Bottom of the lowest band, from local energies, in a body-centred orthorhombic lattice with space group I2₁2₁2₁

A particle in the infinite continuum has H = −∇² + V, where

V = 5 C₁ − 3 C₂ − 4 C₃
C₁ = sin x cos y
C₂ = cos x sin z
C₃ = sin y cos z

The coordinates are the phases bᵢ·r of the conventional cell's reciprocal basis, so ∇² = ∂x² + 1.5∂y² + 2∂z², with energies in units of ħ²b₁²/2m. Reciprocal vectors G = (h, j, l) have integer entries with h + j + l even, and |G|² = h² + 1.5j² + 2l². Bound the least energy E₀, which is measured from V's mean.

Bounds are rounded outwards (lower ones down, upper ones up). Percentages come from the printed numbers.

Term by term V ≥ −(5×1 + 3×1 + 4×1) = −12, and subdividing the cell proves V ≥ v = −6.41. To improve on E₀ ≥ −6.41, write H = (∇ + ∇S)†·(∇ + ∇S) + ε, with S real and periodic. Here ε = V + ∇²S − |∇S|² is the local energy of exp(−S). The first term is nonnegative and annihilates exp(−S), so min ε ≤ E₀ ≤ max ε (Barta).

Build S from C₁, C₂ and C₃. Each symmetrized wave C below has −∇²C = tC, so its coefficient in ∇Cᵢ·∇Cⱼ is that in CᵢCⱼ times (tᵢ + tⱼ − t)/2.

wave | t | size at most
C₁ | 2.5 | 1
C₂ | 3 | 1
C₃ | 3.5 | 1
C₄ = cos 2x | 4 | 1
C₅ = cos 2y | 6 | 1
C₆ = sin 2x cos y sin z | 7.5 | 1
C₇ = cos 2z | 8 | 1
C₈ = sin x sin 2y cos z | 9 | 1
C₉ = cos 2x cos 2y | 10 | 1
C₁₀ = cos x sin y sin 2z | 10.5 | 1
C₁₁ = cos 2x cos 2z | 12 | 1
C₁₂ = cos 2y cos 2z | 14 | 1

C₁² = 1/4 − (1/4) C₄ + (1/4) C₅ − (1/4) C₉, so |∇C₁|² = 5/8 − (1/8) C₄ − (1/8) C₅ + (5/8) C₉
C₁C₂ = (1/2) C₆, so ∇C₁·∇C₂ = −(1/2) C₆
C₁C₃ = (1/2) C₈, so ∇C₁·∇C₃ = −(3/4) C₈
C₂² = 1/4 + (1/4) C₄ − (1/4) C₇ − (1/4) C₁₁, so |∇C₂|² = 3/4 + (1/4) C₄ + (1/4) C₇ + (3/4) C₁₁
C₂C₃ = (1/2) C₁₀, so ∇C₂·∇C₃ = −C₁₀
C₃² = 1/4 − (1/4) C₅ + (1/4) C₇ − (1/4) C₁₂, so |∇C₃|² = 7/8 − (1/8) C₅ − (1/8) C₇ + (7/8) C₁₂

For S = s₁C₁ + s₂C₂ + s₃C₃, ε has mean −0.625 s₁² − 0.75 s₂² − 0.875 s₃², and its terms include C₁ times 5 − 2.5 s₁, C₂ times −3 − 3 s₂ and C₃ times −4 − 3.5 s₃.

The coefficients 2, −1 and −8/7 would make ∇²S cancel V. Tuned for a term-by-term estimate, S = 0.52 C₁ − 0.38 C₂ − 0.54 C₃ gives
ε = −0.53245 + 3.7 C₁ − 1.86 C₂ − 2.11 C₃ − 0.0023 C₄ + 0.07025 C₅ − 0.1976 C₆ + 0.00035 C₇ − 0.4212 C₈ − 0.169 C₉ + 0.4104 C₁₀ − 0.1083 C₁₁ − 0.25515 C₁₂.
The waves add up to at most 9.305 in size, so E₀ ≥ −9.84, which is no better than v.

Tuned for the true minimum, S = 0.89 C₁ − 0.51 C₂ − 0.64 C₃ gives
ε = −1.0485375 + 2.775 C₁ − 1.47 C₂ − 1.76 C₃ + 0.0339875 C₄ + 0.1502125 C₅ − 0.4539 C₆ − 0.013825 C₇ − 0.8544 C₈ − 0.4950625 C₉ + 0.6528 C₁₀ − 0.195075 C₁₁ − 0.3584 C₁₂.
At (π/2, π, 0), ε ≈ −3.39, and subdivision proves −3.41 ≤ ε ≤ 3.3 everywhere.

Since min ε is concave in S, it can be maximized numerically, and then proved by subdivision. The listed waves join S in order of their terms' sizes in the last ε above. The shortfall is measured from the upper end of −2.7250 ≤ E₀ ≤ −2.7249, which Ritz's method and a Schur complement give in 609 fully symmetric functions (the ground state is positive, so it has that symmetry).

waves in S | rounded coefficients of C₁, C₂, C₃ | E₀ ≥ | relative shortfall | time
C₁, C₂ and C₃ | 0.89, −0.51, −0.64 | −3.41 | 25% | 0.2 s
+ C₈, C₁₀ | 0.90, −0.48, −0.60 | −3.39 | 24% | 0.2 s
+ C₆, C₉, C₁₂ | 1.2, −0.54, −0.73 | −3.07 | 13% | 1.8 s
+ C₄, C₅, C₇, C₁₁ | 1.2, −0.64, −0.79 | −2.91 | 6.8% | 0.7 s
+ 12 more from the previous row's ε | 1.3, −0.66, −0.82 | −2.84 | 4.2% | 0.98 s
+ 24 more from the previous row's ε | 1.4, −0.68, −0.84 | −2.774 | 1.8% | 2.0 s

The dual of the first row minimizes the energy over densities subject only to the uncertainty relation ⟨−∇²⟩ ≥ (25/16) ⟨C₁⟩²/⟨5/8 − (1/8) C₄ − (1/8) C₅ + (5/8) C₉⟩ and those for other mixtures of C₁, C₂ and C₃. These means are uncertified:

mean of | relaxed density | ground state
C₁ | −0.55 | −0.48
C₂ | 0.18 | 0.20
C₃ | 0.31 | 0.26
−∇² | 1.1 | 1.3

Second-order perturbation theory gives −5²×(1/4)/2.5 − 3²×(1/4)/3 − 4²×(1/4)/3.5 ≈ −4.393, which is provably too low, by about 61% of |E₀|.